A particle in a polyiamond of 36 triangles

·· ·· ·· ▼A ▲B ▼C ·· ·· ▲D ▼E ·· ··
▼F ▲G ▼H ▲I ▼J ▲K ▼L ▲M ▼N ·· ·· ··
·· ▼O ▲P ▼Q ▲R ▼S ▲T ▼U ▲V ▼W ·· ··
·· ▲X ▼Y ▲Z ▼a ▲b ▼c ▲d ▼e ▲f ▼g ▲h
·· ·· ·· ▼i ·· ·· ·· ·· ·· ▼j ·· ··

These equilateral triangles of side 1 are joined along their common edges. Bound the lowest eigenvalue λ₁ of the continuum −∇² with hard walls. Which corners limit the accuracy?

Bounds are rounded outwards (lower ones down, upper ones up), and the tabulated levels μ are rounded down. Gaps come from the printed bounds.

The area is 9√3, so Faber–Krahn gives λ₁ ≥ 1.165. Along the three lattice directions, chord lengths ℓ are at most (6, 4, 4) in Y, Z and c; (5, 4, 4) in J, K, L, M, P, S, T and U; (6, 4, 3) in a and b. Each chord costs at least π²/ℓ², |∇ψ|² is 2/3 of the three squared derivatives' sum, and no triangle, listed or not, has a smaller Σ1/ℓ² than the first, so λ₁ ≥ (2π²/3)(1/36 + 1/16 + 1/16) ≥ 1.005.

Crouzeix–Raviart functions are linear on each triangle and match only at edge midpoints. Their lowest level μ obeys μu = 16u − 4s, where s sums u over the other edges of an edge's two triangles. By Collatz–Wielandt, the largest s/u for any positive u on the 41 inner edges bounds μ from below:

edge | u | s | s/u ≤
AB | 18 | 18 + 47 = 65 | 3.612
BC | 18 | 18 + 47 = 65 | 3.612
BJ | 47 | 18 + 18 + 65 + 69 = 170 | 3.618
DE | 3 | 9 | 3.000
DN | 9 | 3 + 27 = 30 | 3.334
FG | 12 | 21 + 20 = 41 | 3.417
GH | 21 | 12 + 20 + 44 = 76 | 3.620
GO | 20 | 12 + 21 + 38 = 71 | 3.550
HI | 44 | 21 + 65 + 73 = 159 | 3.614
IJ | 65 | 47 + 44 + 73 + 69 = 233 | 3.585
IQ | 73 | 44 + 65 + 68 + 86 = 263 | 3.603
JK | 69 | 47 + 65 + 52 + 83 = 247 | 3.580
KL | 52 | 69 + 83 + 36 = 188 | 3.616
KS | 83 | 69 + 52 + 92 + 86 = 299 | 3.603
LM | 36 | 52 + 27 + 51 = 130 | 3.612
MN | 27 | 9 + 36 + 51 = 96 | 3.556
MU | 51 | 36 + 27 + 70 + 50 = 183 | 3.589
OP | 38 | 20 + 68 + 49 = 137 | 3.606
PQ | 68 | 73 + 38 + 49 + 86 = 246 | 3.618
PY | 49 | 38 + 68 + 26 + 44 = 176 | 3.592
QR | 86 | 73 + 68 + 92 + 78 = 311 | 3.617
RS | 92 | 83 + 86 + 78 + 86 = 333 | 3.620
Ra | 78 | 86 + 92 + 55 + 49 = 282 | 3.616
ST | 86 | 83 + 92 + 70 + 65 = 310 | 3.605
TU | 70 | 51 + 86 + 65 + 50 = 252 | 3.600
Tc | 65 | 86 + 70 + 42 + 37 = 235 | 3.616
UV | 50 | 51 + 70 + 24 + 34 = 179 | 3.580
VW | 24 | 50 + 34 = 84 | 3.500
Ve | 34 | 50 + 24 + 26 + 22 = 122 | 3.589
XY | 26 | 49 + 44 = 93 | 3.577
YZ | 44 | 49 + 26 + 55 + 28 = 158 | 3.591
Za | 55 | 78 + 44 + 28 + 49 = 199 | 3.619
Zi | 28 | 44 + 55 = 99 | 3.536
ab | 49 | 78 + 55 + 42 = 175 | 3.572
bc | 42 | 65 + 49 + 37 = 151 | 3.596
cd | 37 | 65 + 42 + 26 = 133 | 3.595
de | 26 | 34 + 37 + 22 = 93 | 3.577
ef | 22 | 34 + 26 + 10 + 9 = 79 | 3.591
fg | 10 | 22 + 9 + 3 = 34 | 3.400
fj | 9 | 22 + 10 = 32 | 3.556
gh | 3 | 10 | 3.334

So μ ≥ 16 − 4×333/92 = 35/23, from RS. Liu's bound 1/λ₁ ≤ 1/μ + (0.1893h)² allows for what such functions miss on triangles of side h. With h = 1 it gives λ₁ ≥ 1.443. From above, take a continuous piecewise linear ψ with these values on the lattice with h = 1/2, where dots lie on the wall:

             ·   ·   ·   ·   ·       ·   ·   ·
               ·   1   1   ·       ·   0   ·
 ·   ·   ·   ·   ·   5   ·   ·   ·   1   ·
   ·   2   4   8  11  11   9   7   3   ·
     ·   4  10  15  18  17  14   9   ·   ·   ·
       ·   7  14  19  20  18  14   8   2   ·
         ·   9  14  17  17  14  10   5   ·   ·   ·
       ·   3   7  10  10   9   7   5   2   0   0   ·
     ·   ·   ·   3   ·   ·   ·   ·   ·   0   ·   ·   ·
               ·   ·                   ·   ·
                 ·                       ·

With Σψ² = 4920 and Σψψ′ = 12945 over neighbouring pairs, λ₁ ≤ 32(14760 − 12945)/(14760 + 12945) ≤ 2.097. On finer meshes, the same two methods give:

h | edges | μ | lower | upper | gap/upper | time
1/2 | 190 | 1.793 | 1.764 | 2.085 | 15% | 20 ms
1/4 | 812 | 1.868 | 1.860 | 1.976 | 5.9% | 40 ms
1/8 | 3352 | 1.8976 | 1.895 | 1.940 | 2.3% | 90 ms
1/16 | 13616 | 1.909 | 1.908 | 1.926 | 0.93% | 0.9 s (also bounding λ₂ to λ₅)

The finest mesh also proves λ₂ ≥ ρ = 3.69. For a normalized trial state u of energy Λ < ρ and a field σ with div σ = −Λu, let η² = ∫|σ − ∇u|². Lehmann–Goerisch gives 1/λ₁ ≤ 1/Λ + ρη²/(Λ²(ρ − Λ)).

degree | triangles | η² | lower | upper Λ | gap/upper | time
2 | 144 | 0.031 | 1.875 | 1.9392 | 3.3% | 30 ms
4 | 144 | 0.0078 | 1.905 | 1.9221 | 0.89% | 40 ms
2 | 328, graded | 0.0044 | 1.9119 | 1.9211 | 0.48% | 30 ms
4 | 512, graded | 3.7×10⁻⁵ | 1.917133 | 1.917211 | 0.0041% | 0.1 s

At a corner of angle θ, ψ grows as r to the power 180°/θ. With degree 4 and no grading, the small triangles that touch singular corners hold these shares of η²:

corner shared by | angle | exponent | share
BCJKL | 300° | 3/5 | 31.4%
ABHIJ | 300° | 3/5 | 27.0%
MNUVW | 300° | 3/5 | 22.7%
Zabi | 240° | 3/4 | 5.5%
VWefg | 300° | 3/5 | 5.3%
OPXY | 240° | 3/4 | 3.7%
XYZi | 240° | 3/4 | 2.3%
DLMN | 240° | 3/4 | 1.2%
the other four together | – | – | 0.6%

The rest of the mesh holds 0.3%.